Temple's inequality for a three-term power-law potential in three dimensions

(a) A particle in three dimensions has H = −∇² + V with V = r²/2 − 6/r + 2/r² (ħ²/2m = 1). E₀ is its lowest energy. Enclose E₀ from the mean and variance of H in simple states, with a proved bound on the next level.
(b) A particle in three dimensions has H = −∇² + V with V = r²/2 − 6/r + 4/r² (ħ²/2m = 1). E₀ is its lowest energy with angular momentum ℓ = 1. The rest is as in (a).
(c) A particle in three dimensions has H = −∇² + V with V = r²/2 − 6/r + 6/r² (ħ²/2m = 1). E₀ is its lowest energy with angular momentum ℓ = 2. The rest is as in (a).

Bounds are rounded outwards (lower ones down, upper ones up), ρ is rounded down, and energy variances are rounded up. Gaps and percentages come from the rounded numbers as printed.

(a) The ground state has no node, so work among radial states. Here ∇²ψ = ψ″ + 2ψ′/r, with weight r².

Let E₁ be the next level in this sector. The Kratzer potential V₀ = 2/r² − 12/r has levels eₙ = −36/(n + 2)². Since
  r(V − V₀ − 39/8) = r³/2 − 39r/8 + 6 = (1/2)r(r − 3/2)² + (3/2)(r − 2)² ≥ 0
min–max gives E₁ ≥ −4 + 39/8 = 7/8.

If E₁ ≥ ρ, then (H − E₀)(H − ρ) ≥ 0, so a state of mean energy η < ρ and variance σ² gives Temple's bounds η − σ²/(ρ − η) ≤ E₀ ≤ η. Take ρ = 7/8.

For ψ = φ = r e^(−2r), (H + 4)ψ = (r²/2 + 2/r)φ. Averaging over the normalized φ², ⟨rⁿ⁺¹⟩/⟨rⁿ⟩ = (n + 5)/4, so ⟨1/r²⟩ = 4/3, ⟨1/r⟩ = 1, ⟨r⟩ = 5/4, ⟨r²⟩ = 15/8 and ⟨r⁴⟩ = 105/16. Then
  (ψ, (H + 4)ψ) = ⟨r²/2 + 2/r⟩ = 15/16 + 2 = 47/16
  ‖(H + 4)ψ‖² = ⟨r⁴/4 + 2r + 4/r²⟩ = 105/64 + 5/2 + 16/3 = 1819/192
so η = −4 + 47/16 = −17/16 and σ² = 1819/192 − (47/16)² = 649/768. Thus E₀ ≥ −17/16 − (649/768)/(7/8 + 17/16) = −1115/744 > −1.499.

For ψ = (1 + 5r/4)φ with φ = r e^(−5r/2), (H + 1)ψ = (5r³/8 + r²/2 − 105r/16 + 6 − 1/r)φ. Averaging over the normalized φ², ⟨rⁿ⁺¹⟩/⟨rⁿ⟩ = (n + 5)/5, so ⟨1/r²⟩ = 25/12, ⟨1/r⟩ = 5/4, ⟨r⟩ = 1, ⟨r²⟩ = 6/5, ⟨r³⟩ = 42/25, ⟨r⁴⟩ = 336/125, ⟨r⁵⟩ = 3024/625 and ⟨r⁶⟩ = 6048/625. Then
  ‖ψ‖² = ⟨25r²/16 + 5r/2 + 1⟩ = 15/8 + 5/2 + 1 = 43/8
  (ψ, (H + 1)ψ) = ⟨25r⁴/32 + 5r³/4 − 493r²/64 + 15r/16 + 19/4 − 1/r⟩ = 21/10 + 21/10 − 1479/160 + 15/16 + 19/4 − 5/4 = −97/160
  ‖(H + 1)ψ‖² = ⟨25r⁶/64 + 5r⁵/8 − 509r⁴/64 + 15r³/16 + 12241r²/256 − 319r/4 + 393/8 − 12/r + 1/r²⟩ = 189/50 + 378/125 − 10689/500 + 63/40 + 36723/640 − 319/4 + 393/8 − 15 + 25/12 = 40273/48000
so η = −1 + (−97/160)/(43/8) = −957/860 and σ² = (40273/48000)/(43/8) − (97/860)² < 0.144. Thus E₀ ≥ −957/860 − 0.144/(7/8 + 957/860) > −1.186.

So −1.186 ≤ E₀ ≤ −1.112, a gap of 2.3% of the zero-point energy (3.16). Numerically (uncertified) E₀ ≈ −1.1303. On the same scale the lower bounds −1.499 and −1.186 miss it by 12% and 1.8%, and the upper bounds −1.062 and −1.112 by 2.2% and 0.58%. With the numerical E₁ ≈ 2.549 for ρ, the last state would give about −1.1521 (uncertified).

(b) Writing ψ = rYf(r), with Y a spherical harmonic, makes f a radial function in 5 dimensions, with ∇²f = f″ + 4f′/r and weight r⁴.

The isotonic potential V₀ = 49r²/100 − 29/(100r²) has levels eₙ = (7/10)(4n + 24/5). Since
  r²(V − V₀ + 17/8) = r⁴/100 + 17r²/8 − 6r + 429/100 = (300/143)(r − 143/100)² + r⁴/100 + 31r²/1144 ≥ 0
min–max gives E₁ ≥ 154/25 − 17/8 = 807/200.

Take ρ = 4.

For f = φ = r e^(−2r), (H + 4)f = (r²/2 + 6/r)φ. Averaging over the normalized φ², ⟨rⁿ⁺¹⟩/⟨rⁿ⟩ = (n + 7)/4, so ⟨1/r²⟩ = 8/15, ⟨1/r⟩ = 2/3, ⟨r⟩ = 7/4, ⟨r²⟩ = 7/2 and ⟨r⁴⟩ = 315/16. Then
  (f, (H + 4)f) = ⟨r²/2 + 6/r⟩ = 7/4 + 4 = 23/4
  ‖(H + 4)f‖² = ⟨r⁴/4 + 6r + 36/r²⟩ = 315/64 + 21/2 + 96/5 = 11079/320
so η = −4 + 23/4 = 7/4 and σ² = 11079/320 − (23/4)² = 499/320. Thus E₀ ≥ 7/4 − (499/320)/(4 − 7/4) = 761/720 > 1.05.

So 1.05 ≤ E₀ ≤ 1.75, a gap of 22% of the height above the bottom of the well (3.13). Numerically (uncertified) E₀ ≈ 1.588. On the same scale the lower bound misses it by 17%, and the upper by 5.2%. With the numerical E₁ ≈ 4.758 for ρ, this state would give about 1.232 (uncertified).

(c) Writing ψ = r²Yf(r), with Y a spherical harmonic, makes f a radial function in 7 dimensions, with ∇²f = f″ + 6f′/r and weight r⁶.

The isotonic potential V₀ = 49r²/100 + 126/(625r²) has levels eₙ = (7/10)(4n + 177/25). Since
  r²(V − V₀ + 38/25) = r⁴/100 + 38r²/25 − 6r + 3624/625 = (r − 2)²(r²/100 + r/25 + 359/600) + (25/24)(r − 226/125)² ≥ 0
min–max gives E₁ ≥ 1939/250 − 38/25 = 1559/250.

Take ρ = 31/5.

For f = φ = r³ e^(−3r), (H + 9)f = (r²/2 + 30/r − 18/r²)φ. Averaging over the normalized φ², ⟨rⁿ⁺¹⟩/⟨rⁿ⟩ = (n + 13)/6, so ⟨1/r⁴⟩ = 6/55, ⟨1/r³⟩ = 9/55, ⟨1/r²⟩ = 3/11, ⟨1/r⟩ = 1/2, ⟨r⟩ = 13/6, ⟨r²⟩ = 91/18 and ⟨r⁴⟩ = 910/27. Then
  (f, (H + 9)f) = ⟨r²/2 + 30/r − 18/r²⟩ = 91/36 + 15 − 54/11 = 4997/396
  ‖(H + 9)f‖² = ⟨r⁴/4 + 30r − 18 + 900/r² − 1080/r³ + 324/r⁴⟩ = 455/54 + 65 − 18 + 2700/11 − 1944/11 + 1944/55 = 473711/2970
so η = −9 + 4997/396 = 1433/396 and σ² = 473711/2970 − (4997/396)² < 0.268. Thus E₀ ≥ 1433/396 − 0.268/(31/5 − 1433/396) > 3.514.

So 3.514 ≤ E₀ ≤ 3.619, a gap of 2.7% of the height above the bottom of the well (3.84). Numerically (uncertified) E₀ ≈ 3.5924. On the same scale the lower bound misses it by 2.0%, and the upper by 0.69%. With the numerical E₁ ≈ 6.615 for ρ, this state would give about 3.5292 (uncertified).